Testing second-order perturbation theory for a Coulomb-plus-quadratic potential in two dimensions

(a) A particle in two dimensions has H = −∇² + V with V = r²/2 − 2/r (ħ²/2m = 1). E₀ is its lowest energy. Let C be the energy through second order in P = r²/2. First order is too high and the second-order term is negative, which suggests E₀ ≥ C. Prove or refute this.
(b) As in (a), with V = r² − 2/r and P = r².

Bounds are rounded outwards (lower ones down, upper ones up), and in the proof C is rounded towards E₀. Gaps and percentages come from the rounded numbers as printed.

(a) The ground state has no node, so work among radial states. Here ∇²ψ = ψ″ + ψ′/r, with weight r.

Without P the state is φ = e^(−2r), at energy −4. Averaging over the normalized φ², ⟨rⁿ⁺¹⟩/⟨rⁿ⟩ = (n + 2)/4, so ⟨r²⟩ = 3/8, ⟨r³⟩ = 3/8, ⟨r⁴⟩ = 15/32 and ⟨r⁵⟩ = 45/64. Then the first order is ⟨r²/2⟩ = 3/16. The correction gφ solves −∇²g + 4g′ = 3/16 − r²/2, and matching powers gives g = −r³/24 − 3r²/64. The second order is
  ⟨g(P − 3/16)⟩ = ⟨−r⁵/48 − 3r⁴/128 + r³/128 + 9r²/1024⟩ = −15/1024 − 45/4096 + 3/1024 + 27/8192 = −159/8192
so C = −4 + 3/16 − 159/8192 = −31391/8192 < −3.83190.

Let E₁ be the next level in this sector. The Coulomb potential V₀ = −4/r has levels eₙ = −16/(2n + 1)². Since
  r(V − V₀ − 7/3) = r³/2 − 7r/3 + 2 = (r − 5/4)²(r/2 + 5/4) + r/96 + 3/64 ≥ 0
min–max gives E₁ ≥ −16/9 + 7/3 = 5/9. If E₁ ≥ ρ, then (H − E₀)(H − ρ) ≥ 0, so a state of mean energy η < ρ and variance σ² gives Temple's bounds η − σ²/(ρ − η) ≤ E₀ ≤ η.

For ψ = φ = e^(−2r), (H + 4)ψ = (r²/2)φ. Averaging over the normalized φ², ⟨rⁿ⁺¹⟩/⟨rⁿ⟩ = (n + 2)/4, so ⟨r²⟩ = 3/8 and ⟨r⁴⟩ = 15/32. Then
  (ψ, (H + 4)ψ) = ⟨r²/2⟩ = 3/16
  ‖(H + 4)ψ‖² = ⟨r⁴/4⟩ = 15/128
so η = −4 + 3/16 = −61/16 and σ² = 15/128 − (3/16)² = 21/256. Thus E₀ ≥ −61/16 − (21/256)/(5/9 + 61/16) = −19279/5032 > −3.83128. That exceeds C, so the claim is true here.

So −3.83128 ≤ E₀ ≤ −3.81250, a gap of 0.44% of the kinetic energy (4.31). Numerically (uncertified) E₀ ≈ −3.826830. On the same scale the lower bound misses it by 0.10%, and the upper by 0.33%. C ≈ −3.831909 lies below the numerical E₀ by 0.12% of that scale.

(b) Without P the state is φ = e^(−2r), at energy −4. Averaging over the normalized φ², ⟨rⁿ⁺¹⟩/⟨rⁿ⟩ = (n + 2)/4, so ⟨r²⟩ = 3/8, ⟨r³⟩ = 3/8, ⟨r⁴⟩ = 15/32 and ⟨r⁵⟩ = 45/64. Then the first order is ⟨r²⟩ = 3/8. The correction gφ solves −∇²g + 4g′ = 3/8 − r², and matching powers gives g = −r³/12 − 3r²/32. The second order is
  ⟨g(P − 3/8)⟩ = ⟨−r⁵/12 − 3r⁴/32 + r³/32 + 9r²/256⟩ = −15/256 − 45/1024 + 3/256 + 27/2048 = −159/2048
so C = −4 + 3/8 − 159/2048 = −7583/2048 < −3.7026.

The Coulomb potential V₀ = −4/r has levels eₙ = −16/(2n + 1)². Since
  r(V − V₀ − 3) = r³ − 3r + 2 = (r − 1)²(r + 2) ≥ 0
min–max gives E₁ ≥ −16/9 + 3 = 11/9.

For ψ = φ = e^(−2r), (H + 4)ψ = r²φ. Averaging over the normalized φ², ⟨rⁿ⁺¹⟩/⟨rⁿ⟩ = (n + 2)/4, so ⟨r²⟩ = 3/8 and ⟨r⁴⟩ = 15/32. Then
  (ψ, (H + 4)ψ) = ⟨r²⟩ = 3/8
  ‖(H + 4)ψ‖² = ⟨r⁴⟩ = 15/32
so η = −4 + 3/8 = −29/8 and σ² = 15/32 − (3/8)² = 21/64. Thus E₀ ≥ −29/8 − (21/64)/(11/9 + 29/8) = −5155/1396 > −3.6927. That exceeds C, so the claim is true here.

So −3.6927 ≤ E₀ ≤ −3.6250, a gap of 1.5% of the kinetic energy (4.56). Numerically (uncertified) E₀ ≈ −3.67241. On the same scale the lower bound misses it by 0.44%, and the upper by 1.0%. C ≈ −3.70264 lies below the numerical E₀ by 0.66% of that scale.